A contact force in a linear-plus-quartic potential

(a) A particle on the line has H = −d²/dx² − 2δ(x) + V with V = 9x⁴ + |x|/4 (ħ²/2m = 1). Enclose its lowest energy E₀.
(b) As in (a), with V = 9x⁴ + 2|x|.

Bounds are rounded outwards (lower ones down, upper ones up). Gaps and percentages come from the rounded numbers as printed.

(a) The ground state is even, so work on x > 0. The energy is ∫(ψ′² + Vψ²) − ψ(0)². Completing the square with any W gives ∫((ψ′ + Wψ)² + Uψ²), with U = V + W′ − W², plus a boundary term. The boundary term is (W(0) − 1)ψ(0)², so W(0) = 1 gives E₀ ≥ inf U.

For W = 1, U = 9x⁴ + x/4 − 1, and
  U + 1 = 9x⁴ + x/4 ≥ 0
so E₀ ≥ −1.

With W = 1 + ax, inf U is largest near a = 0.840. For W = 1 + x, U = 9x⁴ + x/4 + 1 − (x² + 2x + 1), and
  U + 19/30 = 9x⁴ − x² − 7x/4 + 19/30 = 9(x² − 1/6)² + 2(x − 7/16)² + 1/1920 ≥ 0
so E₀ ≥ −19/30 > −0.634.

With W = 1 + ax + bx², inf U is largest near a = 0.813 and b = 1.44. For W = 1 + 4x/5 + 8x²/5, U = 9x⁴ + x/4 + 16x/5 + 4/5 − (64x⁴/25 + 64x³/25 + 96x²/25 + 8x/5 + 1), and
  U + 1/5 = 161x⁴/25 − 64x³/25 − 96x²/25 + 37x/20 = x(x − 3/5)²(161x/25 + 185/36) + 131x³/4500 + 31x²/3750 ≥ 0
so E₀ ≥ −1/5 = −0.2.

Upper bound. In this form of the energy a trial state needs no condition at 0. Take ψ = (1 + 2x)φ with φ = e^(−3x), so that ψ′/φ = −6x − 1. Averaging over the normalized φ², ⟨xⁿ⁺¹⟩/⟨xⁿ⟩ = (n + 1)/6, so ⟨x⟩ = 1/6, ⟨x²⟩ = 1/18, ⟨x³⟩ = 1/36, ⟨x⁴⟩ = 1/54, ⟨x⁵⟩ = 5/324 and ⟨x⁶⟩ = 5/324. Then
  norm = ⟨4x² + 4x + 1⟩ = 2/9 + 2/3 + 1 = 17/9
  kinetic = ⟨36x² + 12x + 1⟩ = 2 + 2 + 1 = 5
  potential = ⟨36x⁶ + 36x⁵ + 9x⁴ + x³ + x² + x/4⟩ = 5/9 + 5/9 + 1/6 + 1/36 + 1/18 + 1/24 = 101/72
Also ψ(0)²/∫φ² = 6, so E₀ ≤ (5 + 101/72 − 6)/(17/9) = 29/136 < 0.214.

So −0.200 ≤ E₀ ≤ 0.214, a gap of 43% of the height above the sum of min V and the bare contact level (0.970). Numerically (uncertified) E₀ ≈ −0.0296. On the same scale the lower bounds −1.000, −0.634 and −0.200 miss it by 100%, 62% and 18%, and the upper by 25%.

(b) The boundary term is (W(0) − 1)ψ(0)², so W(0) = 1 gives E₀ ≥ inf U.

For W = 1, U = 9x⁴ + 2x − 1, and
  U + 1 = 9x⁴ + 2x ≥ 0
so E₀ ≥ −1.

With W = 1 + ax, inf U is largest near a = 1.23. For W = 1 + x, U = 9x⁴ + 2x + 1 − (x² + 2x + 1), and
  U + 1/36 = 9x⁴ − x² + 1/36 = 9(x² − 1/18)² ≥ 0
so E₀ ≥ −1/36 > −0.03.

With W = 1 + ax + bx², inf U is largest near a = 1.27 and b = 1.02. For W = 1 + 19x/15 + 16x²/15, U = 9x⁴ + 2x + 32x/15 + 19/15 − (256x⁴/225 + 608x³/225 + 841x²/225 + 38x/15 + 1), and
  U − 4/15 = x(x − 1/2)²(1769x/225 + 79/25) + 2x(x − 763/1200)² + 1031x/720000 ≥ 0
so E₀ ≥ 4/15 > 0.26.

Upper bound. Take ψ = (1 + 7x/2)φ with φ = e^(−7x/2), so that ψ′/φ = −49x/4. Averaging over the normalized φ², ⟨xⁿ⁺¹⟩/⟨xⁿ⟩ = (n + 1)/7, so ⟨x⟩ = 1/7, ⟨x²⟩ = 2/49, ⟨x³⟩ = 6/343, ⟨x⁴⟩ = 24/2401, ⟨x⁵⟩ = 120/16807 and ⟨x⁶⟩ = 720/117649. Then
  norm = ⟨49x²/4 + 7x + 1⟩ = 1/2 + 1 + 1 = 5/2
  kinetic = ⟨2401x²/16⟩ = 49/8
  potential = ⟨441x⁶/4 + 63x⁵ + 9x⁴ + 49x³/2 + 14x² + 2x⟩ = 1620/2401 + 1080/2401 + 216/2401 + 3/7 + 4/7 + 2/7 = 6003/2401
Also ψ(0)²/∫φ² = 7, so E₀ ≤ (49/8 + 6003/2401 − 7)/(5/2) = 31217/48020 < 0.66.

So 0.26 ≤ E₀ ≤ 0.66, a gap of 28% of the height above the sum of min V and the bare contact level (1.44). Numerically (uncertified) E₀ ≈ 0.435. On the same scale the lower bounds −1.00, −0.03 and 0.26 miss it by 100%, 32% and 12%, and the upper by 16%.